Chiral Rabi model with a Kerr term: second level of a sector

A doublet (σz = ±1, σ₊ = σ₋† = |↑⟩⟨↓|) couples to untruncated oscillators a and b. In units of a's quantum,
H = a†a + b†b + 0.25σz + 0.1a†²a² + (aσ₊ + a†σ₋) + (b†σ₊ + bσ₋).
Enclose the second-lowest eigenvalue E among the states that H connects to |0,0,↓⟩ (no quanta in a, none in b).

Bounds, which may include a small safety margin, are rounded outwards (lower ones down, upper ones up). Gaps come from the printed numbers.

aσ₊ annihilates |0,0,↓⟩, and b†σ₊ and a†σ₋ alternately generate |0,0,↓⟩, |0,1,↑⟩, |1,1,↓⟩, |1,2,↑⟩, |2,2,↓⟩, …. In this chain d(n) = ⟨n|H|n⟩ and β(n) = ⟨n−1|H|n⟩², counting sites from 0.
|j,j,↓⟩: d(2j) = j + j − 0.25 + 0.1j(j−1) = 0.1j² + 1.9j − 0.25, β(2j) = j.
|j,j+1,↑⟩: d(2j+1) = j + (j+1) + 0.25 + 0.1j(j−1) = 0.1j² + 1.9j + 1.25, β(2j+1) = j+1.
Thus d = −0.25, 1.25, 1.75, 3.25, 3.95, 5.45, 6.35, 7.85, … and β = 0, 1, 1, 2, 2, 3, 3, 4, ….

For any weight q > 0, a link can lower the energy by at most qψ(n)² + (β/q)ψ(n−1)², by a completed square. So H ≥ diag R, with R(n) = d(n) − q(n) − β(n+1)/q(n+1) and q(0) = 0. For the tail, q(2j) = 1.25j and q(2j+1) = 1.25(j+1) give
R(2j) = 0.1j² + 1.9j − 0.25 − 1.25j − 0.8 = 0.1j² + 0.65j − 1.05,
R(2j+1) = 0.1j² + 1.9j + 1.25 − 1.25(j+1) − 0.8 = 0.1j² + 0.65j − 0.8.
Beyond site 7, R(n) ≥ R(8) = 3.15 ≥ x = 0.401, so there the pivots of H − x, eliminated inwards by p(n) = d(n) − x − β(n+1)/p(n+1), are at least q(n). From q(8) = 5, rounding down:
p(7): 7.449 − 4/5 → 6.649
p(6): 5.949 − 4/6.649 → 5.347
p(5): 5.049 − 3/5.347 → 4.487
p(4): 3.549 − 3/4.487 → 2.88
p(3): 2.849 − 2/2.88 → 2.154
p(2): 1.349 − 2/2.154 → 0.42
p(1): 0.849 − 1/0.42 → −1.532
p(0): −0.651 + 1/1.532 → 0.001
With one negative pivot, Sylvester's law of inertia allows at most one level below x, so E ≥ 0.401.

Cutting the chain after site 7 can only raise each level (Ritz). At x = 0.403, rounding up:
p(7): 7.447 → 7.447
p(6): 5.947 − 4/7.447 → 5.41
p(5): 5.047 − 3/5.41 → 4.493
p(4): 3.547 − 3/4.493 → 2.88
p(3): 2.847 − 2/2.88 → 2.153
p(2): 1.347 − 2/2.153 → 0.419
p(1): 0.847 − 1/0.419 → −1.539
p(0): −0.653 + 1/1.539 → −0.003
Two are negative, so E < 0.403.

Likewise, with more digits and enough sites to converge, for levels 1 to 3:
level | uncoupled | lower | upper
1 | −0.25 | −0.8637 | −0.8636
2 | 1.25 | 0.4017 | 0.4018
3 | 1.75 | 1.7130 | 1.7131
Levels 1 and 2 stay at least 1.26 apart.

Levels 1 to 3 have the mean spacing D ≈ 1.29. Each row is a separate certificate, whose pivots keep more digits than the worked ones.
last site kept | lower (pivots) | upper (chain cut there) | gap/D | time
1 | −0.30 (tail) | 1.76 | 1.6 | 3 ms
2 | −0.05 (tail) | 0.92 | 0.75 | 4 ms
4 | 0.394 | 0.428 | 0.026 | 4 ms
6 | 0.40155 | 0.40212 | 4.4e-4 | 5 ms
8 | 0.4017285 | 0.4017316 | 2.4e-6 | 5 ms
10 | 0.4017296354 | 0.4017296425 | 5.5e-9 | 5 ms
(tail): set by the least R further out.

The uncertified eigenvector's largest weights are 47% on |1,1,↓⟩, 20% on |1,2,↑⟩ and 19% on |0,0,↓⟩, with ⟨a†a⟩ ≈ 0.782, ⟨b†b⟩ ≈ 1.07 and ⟨σz⟩ ≈ −0.419.